How few T2′ squares a good lower bound needs

Example 1: dimethylphosphine, in 6-31G

Dimethylphosphine (C₂H₇P, SMILES CPC, with its heavy atoms numbered from the left). Its nuclei are fixed at these points, in Å:
C1 −0.017 −0.535 −1.402
P 0.108 0.669 0
C3 −0.017 −0.535 1.402
H4 −0.837 −1.236 −1.255
H5 −0.169 0.015 −2.329
H6 0.92 −1.086 −1.479
H7 −1.252 1.009 0
H8 −0.169 0.015 2.329
H9 −0.837 −1.236 1.255
H10 0.92 −1.086 1.479
We keep 20 electrons in 38 localized RHF/6-31G orbitals, and freeze 14 core electrons. Filled in Hartree–Fock: 1 = σ(C1–P), 2 = σ(C1–H4), 3 = σ(C1–H5), 4 = σ(C1–H6), 5 = sp(P), 6 = σ(P–C3), 7 = σ(P–H7), 8 = σ(C3–H8), 9 = σ(C3–H9), 10 = σ(C3–H10). Empty: 11 = σ*(C1–P), 12 = σ*(C1–H4), 13 = σ*(C1–H5), 14 = σ*(C1–H6), 15 = σ*(P–C3), 16 = σ*(P–H7), 17 = σ*(C3–H8), 18 = σ*(C3–H9), 19 = σ*(C3–H10). Outer (empty, and beyond the valence shells): 20–23 = s, px, py, pz on C1; 24–27 = s, px, py, pz on P; 28–31 = s, px, py, pz on C3; 32 = s on H4; 33 = s on H5; 34 = s on H6; 35 = s on H7; 36 = s on H8; 37 = s on H9; 38 = s on H10.

H is the Hamiltonian in these orbitals, defined by its integrals rounded to doubles, and E₀ is its lowest singlet energy, in this finite basis and not the continuum. Energies are in millihartree, measured from the Hartree–Fock energy, rounded to −420.44707 hartree. Hartree–Fock means the solution that our iterations reach, which need not be the lowest. Bounds are proved, rounding errors included, and other numbers are only computed. The bounds are rounded outwards, and the windows between them come from the printed numbers, as do percentages. A solve can stop short of its optimum, usually by under 0.1 millihartree, so two solves of the same program can differ slightly.

A lower bound L comes from a semidefinite program that writes H − L as a sum of squares, plus terms that vanish at this electron number and spin. The P, Q and G conditions supply the squares O†O in which O is a sum of terms a_p a_q (P), of terms a†_p a†_q (Q), or of terms a†_p a_q and a constant (G). The T2′ condition supplies (C + u)†(C + u) + (C + v)(C + v)†, whose three-body parts cancel. Here C is a sum of cubic terms a†_p a_q a_r, and u and v are sums of single annihilators. We use the doublet part of T2′, in which C has spin ½ and is a sum of terms E_pq a_r, where E_pq = a†_p↑ a_q↑ + a†_p↓ a_q↓. The dual program minimizes the energy over one- and two-electron density matrices that give the vanishing terms a zero mean and no allowed square a negative one. No real state need have these relaxed density matrices. A square's mean is a quadratic form in its coefficients, so each condition says that this form's matrix has no negative eigenvalue. To write it, we normal-order the terms with respect to Hartree–Fock, and count distinct products of spin-orbital operators as orthonormal.

An upper bound comes from a trial state, for which we try two or more choices of orbitals and starting point, suggested by a rough solve with T2′, and keep the most promising. Apart from the bound, we compute the state's second-order perturbation correction, from a random sample of its terms if there are too many to sum.

A selected-CI trial state of about 1.8 million determinants in localized orbitals gives E₀ ≤ −288.0, and second-order perturbation theory would lower its energy by 6.3. P, Q and G give E₀ ≥ −390.2, so the window between the bounds is 102.2 wide.

With T2′ in full, E₀ ≥ −295.8, a window of 7.8. The certificate isn't unique, since a conserved quantity such as N̂ times an annihilator can be moved between C and u and v. We move all of those out of C, which makes its coefficients traceless. We count a doublet of squares as one, and call the sum of its squared coefficients its weight. The certificate then has 41 orthogonal T2′ squares that weigh over 1 millihartree, and their weights are 2800, 2700, 2200, 2200, 2100, 2100, 2100, 2100, 2000, 1900, 1700, 1700, 1600, 1600, 1600, 1500, 1500, 1300, 1100, 1100, 1000, 980, 890, 850, 840, 820, 820, 770, 600, 570, 540, 510, 480, 430, 400, 370, 330, 260, 13, 5.2 and 1.5. That count can be set by how many squares our solver starts with (one for each orbital and four more), and need not be what the optimum requires.

A solver that stores the squares themselves pays for each one, so we now limit their number, and leave P, Q and G unlimited. The problem is no longer convex, so these bounds are proved but may not be the best at each rank. Each new square starts from a lowest eigenvector of the whole T2′ matrix at the present relaxed density matrices, and then all the squares are optimized again. We try the ranks 1 to 6, 8, 10 and 13, and stop early if we have 98.5% of the gain of T2′ in full. Eigenvalues are in thousandths. We rotate the squares among themselves so that their u and v are concentrated on few orbitals, and show their largest coefficients, in √hartree, for annihilators of spin up and with the doublet's whole weight. We show them up to rank 6, and at the last rank. E(p,q) is E_pq.

Rank 1. The lowest eigenvalues beforehand are −41.7, −41.0, −40.5, −38.5 and −36.5.
Square 1 weighs 9100: v = 0.06 a1 − 0.05 a6 + …, u = 0.07 a15 + 0.07 a11 − 0.03 a27 + …, C = −0.40 E(7,7) a16 − 0.21 E(7,16) a7 − 0.21 E(16,16) a16 + …
This gives E₀ ≥ −360.6, a window of 72.6, and gains 29.6.

Rank 2. The lowest eigenvalues beforehand are −27.3, −26.1, −25.1, −24.1 and −23.2.
Square 1 weighs 9000: v = 0.07 a1 − 0.02 a7 + 0.02 a5 + …, u = 0.08 a11 + …, C = −0.39 E(7,7) a16 − 0.26 E(16,16) a16 + 0.20 E(9,9) a18 + …
Square 2 weighs 2500 and is led by σ*(P–C3): v = −0.55 a6 − 0.39 a5 − 0.28 a1 − 0.25 a7 + …, u = 0.61 a15 + …, C = −0.07 E(35,7) a35 + 0.07 E(35,16) a16 + 0.07 E(3,3) a33 + …
This gives E₀ ≥ −347.8, a window of 59.8, and gains 12.8.

Rank 3. The lowest eigenvalues beforehand are −24.0, −20.3, −19.6, −17.6 and −17.2.
Square 1 weighs 8700: v = 0.03 a7 + …, u = 0.02 a20 + …, C = 0.38 E(7,7) a16 + 0.24 E(16,16) a16 − 0.23 E(9,9) a18 + …
Square 2 weighs 2700 and is led by σ(P–C3): v = 0.64 a6 + 0.28 a5 + 0.16 a7 + …, u = −0.60 a15 + 0.16 a27 + …, C = 0.09 E(28,15) a28 − 0.08 E(15,6) a28 + 0.08 E(35,7) a35 + …
Square 3 weighs 2500 and is led by σ(C1–P): v = 0.64 a1 + 0.26 a5 + 0.15 a7 + …, u = 0.60 a11 − 0.14 a27 + …, C = −0.08 E(20,11) a20 + 0.07 E(33,3) a33 + 0.07 E(5,5) a11 + …
This gives E₀ ≥ −338.0, a window of 50.0, and gains 9.8.

Rank 4. The lowest eigenvalues beforehand are −18.5, −14.6, −14.4, −13.8 and −13.6.
Square 1 weighs 9200: v = 0.03 a7 + …, C = −0.39 E(7,7) a7 + 0.29 E(7,7) a16 + 0.28 E(2,2) a12 + …
Square 2 weighs 3700: v = 0.58 a5 + 0.37 a7 + …, u = −0.18 a15 + 0.16 a11 − 0.14 a26 + …, C = −0.15 E(5,5) a5 + 0.14 E(35,35) a7 − 0.13 E(7,7) a7 + …
Square 3 weighs 2700 and is led by σ(P–C3): v = 0.77 a6 + 0.18 a5 + …, u = −0.47 a15 + 0.19 a27 + …, C = 0.13 E(10,10) a19 − 0.10 E(3,3) a33 − 0.09 E(13,13) a33 + …
Square 4 weighs 2700 and is led by σ(C1–P): v = 0.77 a1 + 0.18 a5 + …, u = 0.48 a11 − 0.19 a27 + …, C = 0.10 E(4,4) a14 − 0.10 E(8,8) a36 + 0.09 E(5,5) a11 + …
This gives E₀ ≥ −329.9, a window of 41.9, and gains 8.1.

Rank 5. The lowest eigenvalues beforehand are −11.5, −11.4, −10.9, −10.3 and −9.8.
Square 1 weighs 9100: v = 0.03 a7 + …, u = 0.02 a15 + 0.02 a18 + 0.02 a17 + …, C = −0.46 E(7,7) a7 + 0.28 E(3,3) a13 − 0.28 E(8,8) a17 + …
Square 2 weighs 3400 and is led by σ(C3–H10): v = 0.81 a10 + …, u = −0.21 a21 − 0.21 a15 − 0.16 a14 + …, C = 0.24 E(38,38) a19 + 0.23 E(19,19) a19 + 0.23 E(38,19) a38 + …
Square 3 weighs 2900 and is led by sp(P): v = 0.65 a5 + 0.39 a7 + …, u = −0.21 a26 + 0.20 a11 + 0.20 a23 + …, C = −0.15 E(7,7) a7 − 0.12 E(5,5) a5 − 0.11 E(2,2) a32 + …
Square 4 weighs 2500 and is led by σ(P–C3): v = 0.82 a6 + …, u = −0.42 a15 + 0.25 a27 − 0.19 a26 + …, C = −0.09 E(15,15) a6 − 0.08 E(5,5) a15 + 0.08 E(2,2) a32 + …
Square 5 weighs 2400 and is led by σ(C1–P): v = 0.81 a1 + …, u = 0.44 a11 − 0.26 a27 − 0.17 a23 + …, C = 0.09 E(5,5) a11 − 0.08 E(11,11) a1 + 0.07 E(16,16) a11 + …
This gives E₀ ≥ −324.5, a window of 36.5, and gains 5.4.

Rank 6. The lowest eigenvalues beforehand are −9.9, −9.6, −9.2, −8.5 and −7.5.
Square 1 weighs 8700: v = 0.03 a7 + …, u = −0.03 a14 − 0.03 a13 + 0.02 a18 + 0.02 a17 + …, C = −0.48 E(7,7) a7 − 0.29 E(8,8) a17 + 0.28 E(3,3) a13 + …
Square 2 weighs 3200 and is led by σ(C3–H10): v = 0.86 a10 + …, u = −0.23 a15 − 0.19 a21 + 0.18 a31 + …, C = 0.24 E(19,19) a19 + 0.23 E(38,38) a19 + 0.22 E(38,19) a38 + …
Square 3 weighs 2800 and is led by sp(P): v = 0.69 a5 + 0.40 a7 + …, u = −0.22 a26 − 0.19 a31 + 0.19 a23 + …, C = −0.15 E(7,7) a7 − 0.12 E(5,5) a5 − 0.10 E(9,9) a37 + …
Square 4 weighs 2500 and is led by σ(P–C3): v = 0.85 a6 + …, u = −0.36 a15 + 0.30 a27 − 0.20 a26 + …, C = −0.09 E(15,15) a6 − 0.09 E(5,5) a15 − 0.08 E(7,7) a7 + …
Square 5 weighs 2500 and is led by σ(C1–H4): v = 0.88 a2 + …, u = 0.40 a21 − 0.27 a12 + …, C = 0.22 E(32,12) a32 + 0.21 E(32,32) a12 + 0.15 E(12,12) a12 + …
Square 6 weighs 2300 and is led by σ(C1–P): v = 0.85 a1 + …, u = 0.42 a11 − 0.29 a27 − 0.19 a23 − 0.17 a26 + …, C = 0.09 E(5,5) a11 − 0.09 E(11,11) a1 + 0.07 E(16,16) a11 + …
This gives E₀ ≥ −319.7, a window of 31.7, and gains 4.8.

Rank 8. The lowest eigenvalues beforehand are −8.3, −8.1, −7.6, −6.6 and −6.1.
This gives E₀ ≥ −311.2, a window of 23.2, and gains 8.5.

Rank 10. The lowest eigenvalues beforehand are −5.7, −4.9, −4.6, −3.5 and −3.4.
This gives E₀ ≥ −306.0, a window of 18.0, and gains 5.2.

Rank 13. The lowest eigenvalues beforehand are −3.7, −2.8, −2.4, −2.1 and −1.9.
Square 1 weighs 4800: u = 0.05 a29 − 0.04 a14 − 0.04 a30 + 0.04 a22 + 0.03 a15 + …, C = 0.33 E(14,4) a34 − 0.31 E(17,8) a36 − 0.25 E(17,8) a17 + …
Square 2 weighs 2800 and is led by σ(C3–H10): v = 1.00 a10 + …, u = −0.48 a19 + 0.35 a29 − 0.25 a38 − 0.23 a30 + …, C = 0.31 E(38,19) a38 + 0.29 E(38,19) a19 + 0.28 E(38,38) a19 + …
Square 3 weighs 2700 and is led by σ(C3–H9): v = 0.99 a9 + …, u = −0.56 a28 + 0.26 a29 − 0.25 a27 + 0.23 a31 + …, C = 0.21 E(37,18) a37 + 0.20 E(37,37) a18 + 0.15 E(37,18) a18 + …
Square 4 weighs 2700 and is led by σ(C1–H4): v = 0.99 a2 + …, u = −0.49 a12 − 0.29 a32 + …, C = 0.30 E(32,12) a32 + 0.26 E(32,32) a12 + 0.25 E(32,12) a12 + …
Square 5 weighs 2600 and is led by σ(C1–H5): v = 1.00 a3 + …, u = −0.36 a13 − 0.27 a20 − 0.27 a33 − 0.21 a22 + …, C = 0.27 E(33,13) a33 + 0.25 E(33,33) a13 + 0.24 E(33,13) a13 + …
Square 6 weighs 2500 and is led by σ(C3–H8): v = 0.99 a8 + …, u = 0.55 a29 − 0.42 a31 + 0.32 a28 + …, C = 0.19 E(36,17) a36 + 0.17 E(36,36) a17 + 0.14 E(36,17) a17 + …
Square 7 weighs 2300 and is led by σ(C1–P): v = 0.97 a1 + …, u = 0.60 a21 − 0.30 a20 − 0.21 a22 + …, C = −0.08 E(14,14) a11 − 0.07 E(11,11) a1 − 0.07 E(23,23) a11 + …
Square 8 weighs 2300 and is led by σ(P–H7): v = 0.97 a7 + …, u = 0.65 a20 + 0.41 a21 + 0.30 a23 + 0.20 a34 + …, C = −0.15 E(35,7) a35 + 0.14 E(35,35) a16 + 0.12 E(35,16) a35 + …
Square 9 weighs 2300 and is led by σ(C1–H6): v = 0.98 a4 + …, u = −0.41 a23 + 0.37 a22 + 0.27 a28 + 0.20 a21 + …, C = 0.16 E(34,14) a34 + 0.15 E(34,34) a14 − 0.14 E(14,14) a4 + …
Square 10 weighs 2300 and is led by σ(P–C3): v = 0.95 a6 + …, u = 0.32 a31 + 0.31 a27 − 0.26 a26 − 0.25 a15 + …, C = −0.09 E(15,15) a6 − 0.09 E(5,5) a15 + 0.08 E(18,18) a15 + …
Square 11 weighs 1600 and is led by sp(P): v = 0.81 a5 + …, u = −0.18 a15 + …, C = −0.09 E(5,5) a5 − 0.08 E(24,5) a24 − 0.07 E(27,27) a5 + …
Square 12 weighs 1100 and is led by outer s(H7): u = 0.57 a35 + 0.53 a16 + 0.36 a25 − 0.20 a26 + 0.13 a24 + …, C = 0.11 E(7,7) a16 − 0.06 E(35,35) a35 + 0.06 E(16,16) a16 + …
Square 13 weighs 1000 and is led by outer pz(C1): u = 0.41 a23 − 0.40 a11 + 0.37 a27 + 0.31 a26 + 0.27 a21 + …, C = 0.07 E(14,14) a4 − 0.05 E(1,1) a11 − 0.04 E(4,4) a1 + …
This gives E₀ ≥ −302.3, a window of 14.3, and gains 3.7.

Of the 94.4 that T2′ can gain, rank 1 gets 31%, rank 6 gets 75% and rank 13 gets 93%.

Example 2: dimethylphosphine with its C3–H8, C3–H9 and C3–H10 bonds stretched to 1.65 Å, in the valence orbitals of 6-31G

The definitions and methods carry over from above, with every symbol now referring to this example.

Dimethylphosphine (C₂H₇P, SMILES CPC, with its heavy atoms numbered from the left), with its C3–H8, C3–H9 and C3–H10 bonds stretched from 1.09 to 1.65 Å. Its nuclei are fixed at these points, in Å:
C1 −0.016 0.527 −1.415
P 0.109 −0.679 −0.014
C3 −0.017 0.523 1.39
H4 −0.836 1.227 −1.267
H5 −0.168 −0.022 −2.342
H6 0.921 1.077 −1.491
H7 −1.251 −1.02 −0.014
H8 −0.247 −0.313 2.794
H9 −1.26 1.586 1.168
H10 1.402 1.357 1.507
We keep 20 electrons in 19 localized RHF/6-31G valence orbitals, freeze 14 core electrons and leave out everything beyond the span of the intrinsic atomic orbitals (built on a minimal ANO-RCC basis). Filled in Hartree–Fock: 1 = σ(C1–P), 2 = σ(C1–H4), 3 = σ(C1–H5), 4 = σ(C1–H6), 5 = sp(P), 6 = σ(P–C3), 7 = σ(P–H7), 8 = σ(C3–H8), 9 = σ(C3–H9), 10 = σ(C3–H10). Empty: 11 = σ*(C1–P), 12 = σ*(C1–H4), 13 = σ*(C1–H5), 14 = σ*(C1–H6), 15 = σ*(P–C3), 16 = σ*(P–H7), 17 = σ*(C3–H8), 18 = σ*(C3–H9), 19 = σ*(C3–H10).

Energies are in millihartree, measured from the Hartree–Fock energy, rounded to −420.17809 hartree.

A selected-CI trial state of about 500,000 determinants in localized orbitals gives E₀ ≤ −249.9, and second-order perturbation theory would lower its energy by 0.68. P, Q and G give E₀ ≥ −328.6, so the window between the bounds is 78.7 wide.

With T2′ in full, E₀ ≥ −253.3, a window of 3.4. The certificate then has 19 orthogonal T2′ squares that weigh over 1 millihartree, and their weights are 1400, 1300, 1300, 1200, 1200, 1000, 890, 830, 750, 620, 600, 590, 580, 530, 500, 450, 340, 290 and 220.

Rank 1. The lowest eigenvalues beforehand are −62.3, −55.9, −52.3, −51.2 and −48.3.
Square 1 weighs 2700 and is led by σ(P–C3): v = 0.52 a6 − 0.11 a1 + …, u = 0.43 a15 − 0.22 a11 + …, C = −0.24 E(5,5) a5 + 0.19 E(13,13) a13 − 0.18 E(14,4) a14 + …
This gives E₀ ≥ −304.4, a window of 54.5, and gains 24.2.

Rank 2. The lowest eigenvalues beforehand are −43.7, −42.6, −41.0, −39.4 and −39.0.
Square 1 weighs 5400: v = 0.12 a1 − 0.05 a5 + 0.03 a7 + …, u = 0.09 a11 + …, C = 0.40 E(16,16) a16 + 0.32 E(19,19) a19 + 0.29 E(10,10) a10 + …
Square 2 weighs 1500 and is led by σ(P–C3): v = 0.79 a6 + 0.20 a8 + 0.17 a10 + …, u = 0.67 a15 + …, C = 0.11 E(6,6) a15 − 0.08 E(5,5) a5 − 0.07 E(16,16) a7 + …
This gives E₀ ≥ −284.3, a window of 34.4, and gains 20.1.

Rank 3. The lowest eigenvalues beforehand are −25.0, −24.8, −23.9, −23.5 and −22.8.
Square 1 weighs 5600: v = 0.06 a4 − 0.05 a7 + 0.03 a5 + …, u = −0.02 a16 − 0.02 a14 + …, C = −0.47 E(16,16) a16 − 0.36 E(7,7) a16 − 0.36 E(19,19) a19 + …
Square 2 weighs 2000 and is led by σ*(C1–P): v = −0.56 a1 − 0.35 a5 − 0.22 a6 − 0.18 a7 + …, u = 0.71 a11 + …, C = −0.14 E(14,14) a4 − 0.12 E(12,12) a2 + 0.12 E(14,14) a1 + …
Square 3 weighs 1600 and is led by σ(P–C3): v = 0.78 a6 + 0.23 a8 + 0.17 a10 + …, u = 0.71 a15 − 0.18 a11 + …, C = 0.11 E(6,6) a15 + 0.06 E(16,6) a16 + 0.06 E(19,19) a10 + …
This gives E₀ ≥ −275.0, a window of 25.1, and gains 9.3.

Rank 4. The lowest eigenvalues beforehand are −21.0, −18.7, −17.6, −17.2 and −17.1.
Square 1 weighs 6400: v = 0.05 a7 − 0.04 a5 + 0.03 a8 − 0.03 a2 + 0.02 a1 + …, C = 0.51 E(16,16) a16 − 0.44 E(13,13) a13 − 0.43 E(12,12) a12 + …
Square 2 weighs 1900 and is led by σ*(C1–P): v = −0.49 a3 − 0.45 a4 − 0.40 a2 − 0.23 a1 + …, u = 0.79 a11 + …, C = 0.15 E(14,14) a14 + 0.14 E(13,13) a13 + 0.13 E(12,12) a12 + …
Square 3 weighs 1700 and is led by σ(P–C3): v = 0.80 a6 + 0.20 a8 + 0.16 a10 + …, u = 0.75 a15 + …, C = 0.09 E(6,6) a15 + 0.07 E(10,10) a10 + 0.07 E(19,19) a10 + …
Square 4 weighs 1300 and is led by σ(C1–P): v = 0.59 a1 + 0.37 a5 + 0.24 a7 + 0.15 a4 + …, u = 0.55 a18 + …, C = −0.12 E(2,2) a11 − 0.11 E(12,12) a11 + 0.10 E(18,9) a9 + …
This gives E₀ ≥ −269.6, a window of 19.7, and gains 5.4.

Rank 5. The lowest eigenvalues beforehand are −15.6, −15.0, −14.5, −13.8 and −12.9.
Square 1 weighs 5800: v = 0.04 a5 − 0.03 a8 − 0.03 a7 − 0.02 a10 + …, u = 0.02 a12 + …, C = 0.44 E(12,12) a12 − 0.43 E(19,19) a19 + 0.43 E(14,14) a14 + …
Square 2 weighs 1900 and is led by σ*(C1–P): v = −0.47 a3 − 0.42 a4 − 0.40 a2 + …, u = 0.79 a11 + …, C = 0.18 E(14,14) a14 + 0.18 E(12,12) a12 + 0.15 E(13,13) a13 + …
Square 3 weighs 1700 and is led by σ*(P–H7): v = −0.65 a1 − 0.31 a5 − 0.23 a4 − 0.20 a2 + …, u = 0.83 a16 + …, C = −0.18 E(7,7) a7 + 0.12 E(7,16) a7 − 0.11 E(16,16) a7 + …
Square 4 weighs 1600 and is led by σ(P–C3): v = 0.79 a6 + 0.18 a8 + …, u = 0.73 a15 + …, C = 0.08 E(10,10) a10 + 0.08 E(5,5) a6 + 0.08 E(6,6) a15 + …
Square 5 weighs 970 and is led by σ*(C3–H9): v = −0.33 a9 + 0.24 a5 − 0.15 a10 + …, u = 0.60 a18 + …, C = 0.13 E(9,9) a18 + 0.10 E(18,18) a18 + 0.08 E(18,9) a9 + …
This gives E₀ ≥ −265.4, a window of 15.5, and gains 4.2.

Rank 6. The lowest eigenvalues beforehand are −11.8, −11.2, −10.4, −10.2 and −9.2.
Square 1 weighs 5500: v = 0.04 a5 − 0.02 a10 + …, u = 0.02 a12 + …, C = −0.45 E(19,19) a19 + 0.43 E(12,12) a12 + 0.42 E(14,14) a14 + …
Square 2 weighs 2000 and is led by σ*(C1–P): v = −0.47 a3 − 0.43 a2 − 0.42 a4 − 0.17 a1 + …, u = 0.79 a11 + …, C = 0.20 E(12,12) a12 + 0.19 E(14,14) a14 + 0.17 E(13,13) a13 + …
Square 3 weighs 1600 and is led by σ(P–C3): v = 0.79 a6 + 0.18 a5 + …, u = 0.74 a15 + …, C = 0.09 E(5,5) a6 + 0.07 E(6,6) a15 + 0.07 E(10,10) a10 + …
Square 4 weighs 1500 and is led by σ*(P–H7): v = −0.64 a7 − 0.28 a5 − 0.18 a1 + …, u = 0.86 a16 + …, C = 0.15 E(7,7) a16 − 0.11 E(16,7) a16 + 0.05 E(16,7) a7 + …
Square 5 weighs 1200 and is led by σ(C1–P): v = 0.61 a1 + 0.21 a4 + 0.20 a5 + 0.16 a2 + …, u = 0.55 a17 + …, C = 0.11 E(13,13) a13 + 0.10 E(17,8) a8 + 0.10 E(17,17) a17 + …
Square 6 weighs 880 and is led by σ*(C3–H9): v = −0.35 a9 + 0.23 a5 − 0.13 a8 − 0.13 a10 + …, u = 0.61 a18 + …, C = 0.12 E(9,9) a18 + 0.10 E(18,18) a18 − 0.09 E(18,9) a18 + …
This gives E₀ ≥ −262.4, a window of 12.5, and gains 3.0.

Rank 8. The lowest eigenvalues beforehand are −8.2, −7.3, −6.8, −6.2 and −6.0.
This gives E₀ ≥ −258.7, a window of 8.8, and gains 3.7.

Rank 10. The lowest eigenvalues beforehand are −4.7, −3.9, −3.5, −3.3 and −3.3.
This gives E₀ ≥ −255.5, a window of 5.6, and gains 3.2.

Rank 13. The lowest eigenvalues beforehand are −2.8, −2.5, −2.2, −2.0 and −1.9.
Square 1 weighs 2000 and is led by σ*(C1–H5): v = −0.58 a3 − 0.44 a4 − 0.33 a2 + …, u = 1.06 a13 + …, C = 0.14 E(3,3) a13 − 0.10 E(13,3) a13 + 0.07 E(13,3) a3 + …
Square 2 weighs 1600 and is led by σ*(C1–H4): v = −0.35 a4 + 0.30 a2 + …, u = 1.08 a12 + …, C = 0.12 E(2,2) a12 + 0.08 E(12,2) a2 − 0.06 E(12,12) a2 + …
Square 3 weighs 1600 and is led by σ*(C1–H6): v = −0.45 a2 + …, u = 1.07 a14 + …, C = 0.12 E(4,4) a14 − 0.09 E(4,4) a4 + 0.08 E(14,4) a4 + …
Square 4 weighs 1300 and is led by σ*(P–H7): v = −0.50 a7 + …, u = 0.91 a16 + …, C = 0.19 E(7,7) a16 − 0.12 E(7,7) a7 − 0.11 E(16,7) a16 + …
Square 5 weighs 1200 and is led by σ*(C1–P): v = −0.25 a4 − 0.20 a2 + 0.19 a7 + …, u = 0.86 a11 + …, C = −0.09 E(5,5) a1 + 0.07 E(1,1) a11 + 0.07 E(2,2) a1 + …
Square 6 weighs 1100 and is led by σ*(P–C3): u = 0.80 a15 + …, C = −0.12 E(19,19) a6 − 0.11 E(10,10) a6 + 0.10 E(5,5) a6 + …
Square 7 weighs 1000 and is led by σ(C1–P): v = 0.65 a1 + 0.27 a5 + 0.21 a7 + 0.18 a4 + 0.15 a2 + …, C = −0.12 E(4,4) a11 − 0.11 E(14,14) a11 − 0.11 E(12,12) a11 + …
Square 8 weighs 1000 and is led by σ(P–C3): v = 0.79 a6 + 0.22 a8 + 0.20 a5 + 0.18 a10 + …, C = 0.06 E(4,4) a11 + 0.06 E(2,2) a11 + 0.06 E(14,14) a11 + …
Square 9 weighs 820 and is led by σ(C3–H8): v = 0.35 a8 + 0.14 a10 + …, C = −0.13 E(4,4) a11 − 0.12 E(2,2) a11 − 0.12 E(14,14) a11 + …
Square 10 weighs 750 and is led by σ*(C3–H9): u = 0.72 a18 + …, C = 0.17 E(9,9) a18 + 0.11 E(18,9) a9 + 0.10 E(9,18) a9 + …
Square 11 weighs 720 and is led by σ*(C3–H8): v = 0.18 a8 + …, u = 0.71 a17 + …, C = 0.17 E(8,8) a17 + 0.11 E(17,8) a8 + 0.10 E(8,17) a8 + …
Square 12 weighs 670 and is led by σ*(C3–H10): u = 0.68 a19 + …, C = 0.17 E(10,10) a19 + 0.12 E(10,19) a10 − 0.12 E(10,10) a10 + …
Square 13 weighs 390 and is led by σ(C3–H9): v = 0.44 a9 − 0.24 a5 + 0.10 a10 + …, C = −0.08 E(18,18) a9 − 0.06 E(9,18) a18 + 0.06 E(9,18) a9 + …
This gives E₀ ≥ −254.3, a window of 4.4, and gains 1.2.

Of the 75.3 that T2′ can gain, rank 1 gets 32%, rank 3 gets 71% and rank 8 gets 93%.